Is there a gap in a four-state chain with the moves 01 ↔ 32 and 10 ↔ 23?

Each site of an infinite chain has the states |0⟩, |1⟩, |2⟩, |3⟩, and H = Σhᵢ, where hᵢ acts on 2 consecutive sites as P₁ + P₂ + P₃, with orthogonal projectors on
P₁: |01⟩ − 2|32⟩
P₂: 2|10⟩ + 3|23⟩
P₃: the span of |20⟩, |33⟩
Bound Δ, the infimum of the positive spectrum over all finite defects and domain walls between zero-energy states.

All bounds are rounded outwards (lower ones down, upper ones up). The percentage width comes from the printed bounds, as does the factor after “at least”, which is rounded down.

The moves conserve the counts N(1) + N(2) and N(1) + N(3). Up to period 3, the repeating patterns on which no term acts are 0, 1, 2, 03, 12, 13, 003, 112, 113 and 122.

Upper bounds. H maps a finite defect in such patterns only to other shapes and positions of it, and any positive level among these is at least Δ. A search of thousands of defects for low levels gave these examples:
- …000 30 111… and …000 332 111… form a closed class, which stays in place. On it 5H = [[1,−2], [−2,9]]. Here the lowest level is (5 − 2√5)/5 ≤ 0.1056.
- …000 1 000…, …000 32 000… and …000 23 000… form a closed class, which stays in place. On it 65H = [[33,−26,30], [−26,117,0], [30,0,45]]. Here the lowest level is (65 − 2√910)/65 ≤ 0.07181.
- …111 00 111…, …111 230 111…, …111 032 111… and …111 2332 111… form a closed class, which stays in place. On it 65H = [[33,30,−26,0], [30,58,0,−26], [−26,0,72,30], [0,−26,30,162]]. Here the lowest level is at most 0.03661, a root of 65x³ − 260x² + 228x − 8.
- …000 1313… reaches more than 1000 shapes. Keeping 3, 10, 40, 200, 1000 of them, always adding the narrowest neighbour (widths up to 3, 10, 40, 200, 1000), and minimizing ⟨H²⟩/⟨H⟩, which ignores zero modes, gives Δ ≤ 0.216, 0.0352, 0.00986, 0.00783, 0.0077259.

On 3 sites, h₁+h₂ splits the strings on which it acts into connected classes:
001 032 (and 5 more with this spectrum): [[1,−2], [−2,4]]/5, eigenvalues 0, 1
010 023 320: [[33,30,−26], [30,45,0], [−26,0,117]]/65, characteristic polynomial (x − 1)(65x² − 130x + 9), eigenvalues (65 − 2√910)/65, 1, (65 + 2√910)/65
013 310 323: [[13,0,−26], [0,20,30], [−26,30,97]]/65, characteristic polynomial x(65x² − 130x + 29), eigenvalues 0, (65 − 6√65)/65, (65 + 6√65)/65
020 (and 9 more with this spectrum): 1
101 132 231: [[33,−26,30], [−26,52,0], [30,0,45]]/65, characteristic polynomial x(65x² − 130x + 61), eigenvalues 0, (65 − 2√65)/65, (65 + 2√65)/65
102 201 232: [[20,0,30], [0,78,−26], [30,−26,97]]/65, characteristic polynomial (x − 1)(65x² − 130x + 16), eigenvalues (65 − 7√65)/65, 1, (65 + 7√65)/65
103 233: [[4,6], [6,22]]/13, characteristic polynomial 13x² − 26x + 4, eigenvalues (13 − 3√13)/13, (13 + 3√13)/13
301 332: [[1,−2], [−2,9]]/5, characteristic polynomial 5x² − 10x + 1, eigenvalues (5 − 2√5)/5, (5 + 2√5)/5
333: 2

Lower bounds. Let εₘ be the least nonzero level of m consecutive terms with open ends. Terms more than 1 apart commute, so their products are ≥ 0, and ‖h‖ ≤ 1. Squaring the block and adding its translates, as Knabe did, then gives Δ ≥ (mεₘ − 1)/(m − 1), which no length below makes positive. More flexibly, a semidefinite program makes Σᵢⱼhᵢhⱼ/(m − |i − j|) − γΣhᵢ/m + Y⊗1 − 1⊗Y ≥ 0 on the block, where Y acts on the excited states of m − 1 terms, within each class of strings that they connect. Over all translates Y cancels and only distant products are missing, so H² ≥ γH and Δ ≥ γ.
m | largest matrix | εₘ ≥ | in the class of | unknowns in Y | γ | seconds
2 | 3 | 0.0718 | 010 | 4 | fails (≈ −0.70) | 0.03
3 | 6 | 0.0366 | 1001 | 41 | fails (≈ −0.069) | 0.08
4 | 10 | 0.0366 | 10011 | 270 | 0.0077221 | 1
5 | 20 | 0.0366 | 011001 | 1561 | 0.0077221 | 6

What mattered at m = 5. Each version of that inequality is limited by a worst block state (uncertified), whose products at distance 0, 1, … add up to about the best γ, in units of its energy. With Y = 0 it has 30, 40, 17, 12, 1% of its energy on successive terms, whereas Y forces equal shares.
version | % of its energy in the leading parts of h | products by distance | γ
Y = 0 | P₁: 48, P₃: 46, P₂: 6 | 1.000, −1.251, 0.083, 0.002, ≈0 | none
no products beyond distance 1 | P₁: 50, P₃: 48, P₂: 2 | 1.000, −1.289 | none
full | P₁: 50, P₂: 50 | 1.0000, −0.9923, ≈0, ≈0, ≈0 | 0.0077221

So 0.0077221 ≤ Δ ≤ 0.0077259, a width of 0.049% of the upper bound. The level ε₅ exceeds Δ by a factor of at least 4.7.